19 free fermions in a polyomino of 14 squares

A B C · · ·
D E F G H ·
I J K L M N

A to N are unit squares. Spinless fermions fill the lowest 19 levels λₙ of the continuum −∇² in their union, which has hard walls. Bound each level and the total energy. Which level is sin πx sin πy?

Bounds are rounded outwards (lower ones down, upper ones up). Gaps and percentages come from the printed bounds.

With area 14, the Li–Yau bound on the sum is 2π×19²/14 ≥ 162.0. Cutting the region into rectangles, and freeing each side that isn't entirely wall, lowers every level. A rectangle's levels are π² times the sum of (half-waves/length)² along x and y:

piece | size | hard on | levels/π²
ABCDEFIJK | 3×3 | left, bottom, top | (1/6)² + (1/3)² = 5/36; (1/2)² + (1/3)² = 13/36; (1/6)² + (2/3)² = 17/36; (1/2)² + (2/3)² = 25/36; (5/6)² + (1/3)² = 29/36; (1/6)² + 1 = 37/36; (5/6)² + (2/3)² = 41/36; (1/2)² + 1 = 5/4; (7/6)² + (1/3)² = 53/36; (5/6)² + 1 = 61/36; (1/6)² + (4/3)² = 65/36; (7/6)² + (2/3)² = 65/36; too high: (1/2)² + (4/3)² = 73/36
GHLM | 2×2 | bottom, top | 0 + (1/2)² = 1/4; (1/2)² + (1/2)² = 1/2; 0 + 1 = 1; (1/2)² + 1 = 5/4; 1 + (1/2)² = 5/4; 1 + 1 = 2; too high: 0 + (3/2)² = 9/4
N | 1×1 | right, bottom, top | (1/2)² + 1 = 5/4; too high: (3/2)² + 1 = 13/4

Hard partitions raise every level:

piece | size | levels/π²
ABCDEFIJK | 3×3 | (1/3)² + (1/3)² = 2/9; (1/3)² + (2/3)² = 5/9; (2/3)² + (1/3)² = 5/9; (2/3)² + (2/3)² = 8/9; (1/3)² + 1 = 10/9; 1 + (1/3)² = 10/9; (2/3)² + 1 = 13/9; 1 + (2/3)² = 13/9; (1/3)² + (4/3)² = 17/9; (4/3)² + (1/3)² = 17/9; 1 + 1 = 2; (2/3)² + (4/3)² = 20/9; (4/3)² + (2/3)² = 20/9; too high: 1 + (4/3)² = 25/9
GHLM | 2×2 | (1/2)² + (1/2)² = 1/2; (1/2)² + 1 = 5/4; 1 + (1/2)² = 5/4; 1 + 1 = 2; (1/2)² + (3/2)² = 5/2; (3/2)² + (1/2)² = 5/2; too high: 1 + (3/2)² = 13/4
N | 1×1 | 1 + 1 = 2; too high: 1 + 2² = 5

Crouzeix–Raviart levels μₙ on triangles of diameter at most h give 1/λₙ ≤ 1/μₙ + (0.1893h)² (Liu). This proves λ₂₂ ≥ 25.3, which lets the Lehmann–Goerisch method turn 21 piecewise polynomial Ritz functions into lower bounds. Level by level, there are four lower bounds and two upper ones:

n | ≥ cut | ≥ enclosing 6×3 box | ≥ Liu | ≥ Lehmann | ≤ Ritz | ≤ partitioned
1 | 1.37 | 1.37 | 1.89 | 1.9060 | 1.9061 | 2.20
2 | 2.46 | 2.19 | 3.40 | 3.4220 | 3.4221 | 4.94
3 | 3.56 | 3.56 | 5.07 | 5.1067 | 5.1068 | 5.49
4 | 4.66 | 4.66 | 5.38 | 5.4142 | 5.4143 | 5.49
5 | 4.93 | 5.48 | 7.38 | 7.4490 | 7.4491 | 8.78
6 | 6.85 | 5.48 | 8.65 | 8.7429 | 8.7431 | 10.97
7 | 7.95 | 6.85 | 10.32 | 10.4245 | 10.4246 | 10.97
8 | 9.86 | 7.95 | 10.53 | 10.6457 | 10.6459 | 12.34
9 | 10.14 | 8.77 | 11.15 | 11.2590 | 11.2591 | 12.34
10 | 11.24 | 10.14 | 12.94 | 13.1038 | 13.1040 | 14.26
11 | 12.33 | 10.96 | 13.25 | 13.4388 | 13.4389 | 14.26
12 | 12.33 | 10.96 | 14.18 | 14.3834 | 14.3836 | 18.65
13 | 12.33 | 11.24 | 16.34 | 16.6118 | 16.6121 | 18.65
14 | 12.33 | 12.33 | 16.42 | 16.6684 | 16.6687 | 19.74
15 | 14.53 | 14.25 | 18.26 | 18.5164 | 18.5177 | 19.74
16 | 16.72 | 14.25 | 19.35 | 19.7391 | 19.7393 | 19.74
17 | 17.82 | 14.53 | 19.59 | 19.9399 | 19.9411 | 21.94
18 | 17.82 | 16.72 | 20.89 | 21.2846 | 21.2874 | 21.94
19 | 19.73 | 17.82 | 21.63 | 22.0705 | 22.0740 | 24.68

Below, bracketing sums the cut and partitioned columns, and the finer Liu row and the last row sum theirs. The other rows are separate runs. Rows with a polynomial degree use Lehmann–Goerisch and Ritz, on meshes that are plain or graded towards the re-entrant corners. Liu's totals are compared with the last upper bound.

method | size | total ≥ | total ≤ | gap/upper | time
bracketing | 3 and 3 pieces | 198 | 268 | 26% | –
Liu, h = 0.50 | 318 edges | 195.8 | – | 18% | 40 ms
Liu, h = 0.13 | 5304 edges | 236.6 | – | 1.5% | 0.6 s
degree 2 | 95 functions | no bound, as Ritz value 21 is 27.66 | 260.1 | – | 5 ms
degree 3 | 226 functions | 232.5 | 241.5 | 3.7% | 20 ms
degree 3, graded | 430 functions | 235.3 | 241.2 | 2.4% | 30 ms
degree 5, graded | 1816 functions | 240.126 | 240.138 | 0.0050% | 0.1 s

The function sin πx sin πy vanishes on every grid line, so 2π² = 19.739… is an exact level. Only the enclosure of λ₁₆ contains it, so it is that level, and simple. It has 14 nodal domains, where Courant's theorem allows 16.